⁴⁷Ca in the f7/2–p3/2–p1/2–f5/2 shell model with a contact force

⁴⁷Ca is modelled as seven neutrons outside an inert ⁴⁰Ca core, in the finite basis of the orbits 0f7/2, 1p3/2, 1p1/2 and 0f5/2 at ε = 0, 2.1, 4 and 6.5 MeV. They interact only through the contact force −C b³ δ(r₁ − r₂), for oscillator orbitals of length b, with C = 50 MeV. Bound the ground-state energy E, the lowest of 7,531 levels.

Bounds are rounded outwards (lower ones down, upper ones up). Gaps come from the printed numbers, and each set of other percentages is rounded to sum to 100%, counting any unlisted rest.

Some diagonal elements of the interaction V, in MeV:
f7/2–f7/2, J = 0, 2, 4, 6: −2.43, −0.58, −0.28, −0.14
f7/2–p3/2, J = 2…5: −0.70, 0, −0.22, 0
f7/2–p1/2, J = 3, 4: 0, −0.30
p3/2–p3/2, J = 0, 2: −1.80, −0.36
p3/2–p1/2, J = 1, 2: 0, −0.72
p1/2–p1/2, J = 0: −0.90
Between J = 0 pairs in f7/2, p3/2, p1/2, f5/2, V ≈ [−2.43, −0.97, −0.68, −2.11; −0.97, −1.80, −1.27, −0.84; −0.68, −1.27, −0.90, −0.59; −2.11, −0.84, −0.59, −1.82].

Average over all determinants of (f7/2)⁷. Pair counts times means of the unrounded V are 21·(−0.3474) for f7/2–f7/2. With Σε = 0, this centroid gives E ≤ −7.29.

H is the sum over 21 pairs of V + (ε₁ + ε₂)/6, whose lowest eigenvalues are at least −4.458 (J = 0), −1.400 (J = 2), −0.976 (J = 0) and −0.690 (J = 4). So E ≥ 21·(−4.458) ≥ −93.62. By Sasaki's bound one pair state holds at most (7 − 1)/2 = 3 pairs, so filling the multiplets gives E ≥ 3·(−4.458) + 15·(−1.400) + 3·(−0.976) ≥ −37.31.

Minimizing ⟨H⟩ over two-body density matrices that obey necessary conditions gives a lower bound. Coupled to good angular momentum, the matrix has 94 entries. D, Q and G require ⟨O†O⟩ ≥ 0 for O = aa, a†a† and a†a, and T1 and T2 require ⟨O†O + OO†⟩ ≥ 0 for a†a†a† and a†a†a, in blocks labelled by the rank of O. Where a row's optimum clearly violates a block not yet imposed, one is named.
conditions | blocks, largest size | E ≥ | gap | violated eigenvalue | time
D | 7, 8 | −93.61 | 1632% | G(1): −2.4 | 30 ms
DQ | 14, 8 | −93.61 | 1632% | G(1): −2.4 | 60 ms
DG | 15, 13 | −10.14 | 36% | T1(5/2): −0.027 | 0.1 s
DQG | 22, 13 | −10.14 | 36% | T1(5/2): −0.027 | 0.1 s
+T1 | 31, 28 | −10.11 | 35% | T2(3/2): −0.011 | 0.3 s
+T2 | 41, 89 | −9.97 | 32% | – | 3 s
From above, Hartree–Fock (0.2 s) gives −7.34 and diagonalization (7,531 states, 0.3 s) gives −8.28. So −9.97 ≤ E ≤ −8.28 MeV, with the lower bound from the +T2 row, whose own certificate isn't printed. Gaps to that upper bound are shares of 5.23 MeV, the depth of V's lowest eigenvalue.

In the trial state, the DQG certificate's squares make up its gap of 1.86 MeV (G 96%, D 4%). Of its 8 G blocks, these matter most. Listed, from unrounded values, are the lowest eigenvalue at the DQ optimum, the MeV lost if the block is dropped, its squares' value in the trial state, and the main transitions in its leading square.
block | eigenvalue | loss | value | transitions
(1) | −2.44 | 3.8 | 0.66 | 54% f5/2→f5/2, 18% f5/2→f7/2, 9% f5/2→p3/2
(3) | −2.44 | 0.94 | 0.62 | 46% f5/2→f5/2, 18% f5/2→p1/2, 12% p1/2→f5/2
(2) | −1.96 | 0.078 | 0.09 | 35% f5/2→p3/2, 16% f5/2→p1/2, 13% p1/2→f5/2
(5) | −2.44 | 0.078 | 0.39 | 59% f7/2→f7/2, 35% f5/2→f5/2, 5% p3/2→f7/2
(4) | −1.96 | 0.0072 | 0.01 | 91% f5/2→f7/2

The orbits' occupations (uncertified), and the number of pairs in the fullest J = 0 state, with I the total spin:
optimum | f7/2 | p3/2 | p1/2 | f5/2 | pairs | ⟨I²⟩
DQ | 3.90 | 1.27 | 0.50 | 1.33 | 21.00 | −391.0
DQG | 6.41 | 0.36 | 0.07 | 0.15 | 1.60 | 0.0
+T1 | 6.34 | 0.43 | 0.08 | 0.16 | 1.65 | 0.0
+T2 | 6.45 | 0.35 | 0.06 | 0.14 | 1.60 | 0.1
Hartree–Fock | 6.99 | 0.004 | <0.001 | 0.004 | 0.75 | 15.8
diagonalization | 6.63 | 0.23 | 0.04 | 0.09 | 0.93 | 15.8
The +T2 optimum is still no state, as an odd number of nucleons has ⟨I²⟩ ≥ 3/4.

The lowest level of each of these spins, with the same H, has these two lower bounds and upper bound:
I | DQG | +T2 | E ≤
1/2 | −10.12 | −9.94 | −5.66
3/2 | −10.01 | −9.78 | −7.35
5/2 | −9.81 | −9.49 | −5.22
7/2 | −9.47 | −9.04 | −8.28
9/2 | −9.02 | −8.41 | −5.03
11/2 | −8.45 | −7.57 | −4.92
13/2 | −7.74 | −6.51 | −4.61
These figures can't order I = 1/2, 3/2, 5/2 or 9/2 against I = 7/2. Above the I = 7/2 level, I = 11/2 lies at 0.71 to 4.12 and I = 13/2 lies at 1.77 to 4.43 MeV.